Cutting an acyclic C₁₃H₁₅ cation into fragments: lower bounds in the Hubbard model

The neutral parent is C₁₃H₁₅, with the SMILES [CH2]C=CC(=CC=C)C(=C)C=CC=C. Its 13 carbons, numbered in that order, have one π orbital each, and the 12 bonds are 1–2–…–7, 8–9, 10–11–12–13, 4–8 and 8–10. The Hamiltonian is H = −t Σ hᵢⱼ + U Σ nᵢ↑nᵢ↓, where hᵢⱼ = Σσ (c†ᵢσ cⱼσ + h.c.) hops along a bond. Here t = 1 and U = 3, so energies are in units of t.

We bound E₀, the lowest energy of this finite lattice model with 12 π electrons, using interacting pieces of at most six atoms.

Bounds are rounded outwards (lower ones down, upper ones up, after a tiny safety margin that can shift even round values), unless marked “about”. Gaps and percentages come from the printed numbers.

From above, the best determinant found, which breaks spin symmetry with |n↑ − n↓| up to 0.78, gives −7.865 and a matrix-product state of bond dimension 200 gives E₀ ≤ −9.321, with a hopping energy of −13.4. For a lower bound, put xᵢ = nᵢ − 1 and qᵢ = xᵢ²/2. Since Σxᵢ = −1, the on-site terms equal 3Σqᵢ − 1.5, and any multiple μ(Σxᵢ + 1) can be subtracted. If H is cut into pieces, E₀ is at least the sum of their lowest eigenvalues, each taken over all electron numbers N and spins S (Anderson's bound).

Start with the bonds. Each term is shared equally among those of the 12 pieces that contain it. Here μ = −1.8, which leaves a constant of 0.3. Like pieces share a row.

piece | how many | N, S | energy ≥
−h₁₂ + 3q₁ + 1.5q₂ + 1.8x₁ + 0.9x₂ | 3 | 2, 0 | −1.2313
−h₂₃ + 1.5(q₂ + q₃) + 0.9(x₂ + x₃) | 4 | 2, 0 | −1.3861
−h₃₄ + 1.5q₃ + q₄ + 0.9x₃ + 0.6x₄ | 3 | 2, 0 | −1.4820
−h₄₈ + q₄ + q₈ + 0.6(x₄ + x₈) | 1 | 2, 0 | −1.5616
−h₈₉ + q₈ + 3q₉ + 0.6x₈ + 1.8x₉ | 1 | 2, 0 | −1.3630

So E₀ ≥ 0.3 − 3×1.2313 − 4×1.3861 − 3×1.4820 − 1.5616 − 1.3630 = −16.3089. The pieces' ground states disagree: ⟨q₂⟩ is 0.144 in {1, 2} but 0.162 in {2, 3} (the symmetry-averaged trial state has 0.155). Moving a little of a term to the piece where it contributes the higher energy raises the sum.

The next table tunes the shares, then adds a free-electron piece that spans the whole graph (its minimum is −Σ|one-electron levels|), and then lets overlapping pieces trade terms Sᵢ·Sⱼ, xᵢxⱼ and longer hops that cancel in the sum. Each entry has its own tuned μ. A piece that lies inside a larger one is dropped.

pieces | how many | atoms in each | equal | tuned | free piece | trades | gap/hopping energy | seconds
bonds | 12 | 2 | −16.31 | −16.21 | −12.88 | −12.88 | 27% | 2.0
stars (an atom and its neighbours) | 9 | 3–4 | −11.17 | −10.38 | −10.38 | −10.33 | 7.5% | 2.8
connected triples | 13 | 3 | −11.82 | −11.18 | −10.90 | −10.81 | 11% | 3.7
connected sets of four | 16 | 4 | −12.19 | −10.06 | −10.06 | −9.95 | 4.7% | 9.2
bonds with all their neighbours | 8 | 4–6 | −11.29 | −9.94 | −9.94 | −9.83 | 3.8% | 14

For the bonds with all their neighbours, the three steps remove 69%, 0% and 6% of the equal shares' gap. Without the free piece, the tuned bonds do worse than simply dropping U, which gives about −15.43.

Here is a whole certificate on the bonds with all their neighbours, with the shares from the column “tuned” rounded. Here μ = −0.83, which leaves a constant of −0.67. Copies are images under the symmetry (1↔7, 2↔6, 3↔5). A piece's slack is its mean in the symmetry-averaged trial state less its bound.

piece | copies | N, S | energy ≥ | slack
−(h₁₂ + h₂₃) − 0.35h₃₄ + 3(q₁ + q₂) + 2.26q₃ + 0.32q₄ + 0.83(x₁ + x₂) + 0.63x₃ + 0.19x₄ | 2 | 4, 0 | −1.845 | 0.080
−0.01h₃₄ + 0.01q₃ + 0.02q₄ | 2 | 2, 0 | −0.014 | 0.009
−0.64(h₃₄ + h₄₅) − 0.71h₄₈ − 0.41h₈₉ − 0.27h₈,₁₀ + 0.73(q₃ + q₅) + 2.16q₄ + 1.31q₈ + 1.22q₉ + 0.26q₁₀ + 0.2(x₃ + x₅) + 0.43x₄ + 0.37x₈ + 0.36x₉ + 0.06x₁₀ | 1 | 5, 1/2 | −2.004 | 0.209
−0.29h₄₈ − 0.59h₈₉ − 0.73h₈,₁₀ − 0.4h₁₀,₁₁ + 0.16q₄ + 1.69q₈ + 1.78q₉ + 2.01q₁₀ + 0.42q₁₁ + 0.02x₄ + 0.46x₈ + 0.47x₉ + 0.32x₁₀ + 0.19x₁₁ | 1 | 5, 1/2 | −1.495 | 0.145
0.01q₁₀ | 1 | 1, 1/2 | −0.001 | 0.002
−0.6h₁₀,₁₁ − (h₁₁,₁₂ + h₁₂,₁₃) + 0.72q₁₀ + 2.58q₁₁ + 3(q₁₂ + q₁₃) + 0.45x₁₀ + 0.64x₁₁ + 0.83(x₁₂ + x₁₃) | 1 | 3, 1/2 | −2.068 | 0.102

So E₀ ≥ −0.67 − 2×1.845 − 2×0.014 − 2.004 − 1.495 − 0.001 − 2.068 = −9.956. The slacks of all copies add up to 0.636, which is this certificate's gap up to rounding, and 33% of that lies in the piece on {3, 4, 5, 8, 9, 10}. The best entry in the table of all the cuts gives −9.83 ≤ E₀ ≤ −9.321.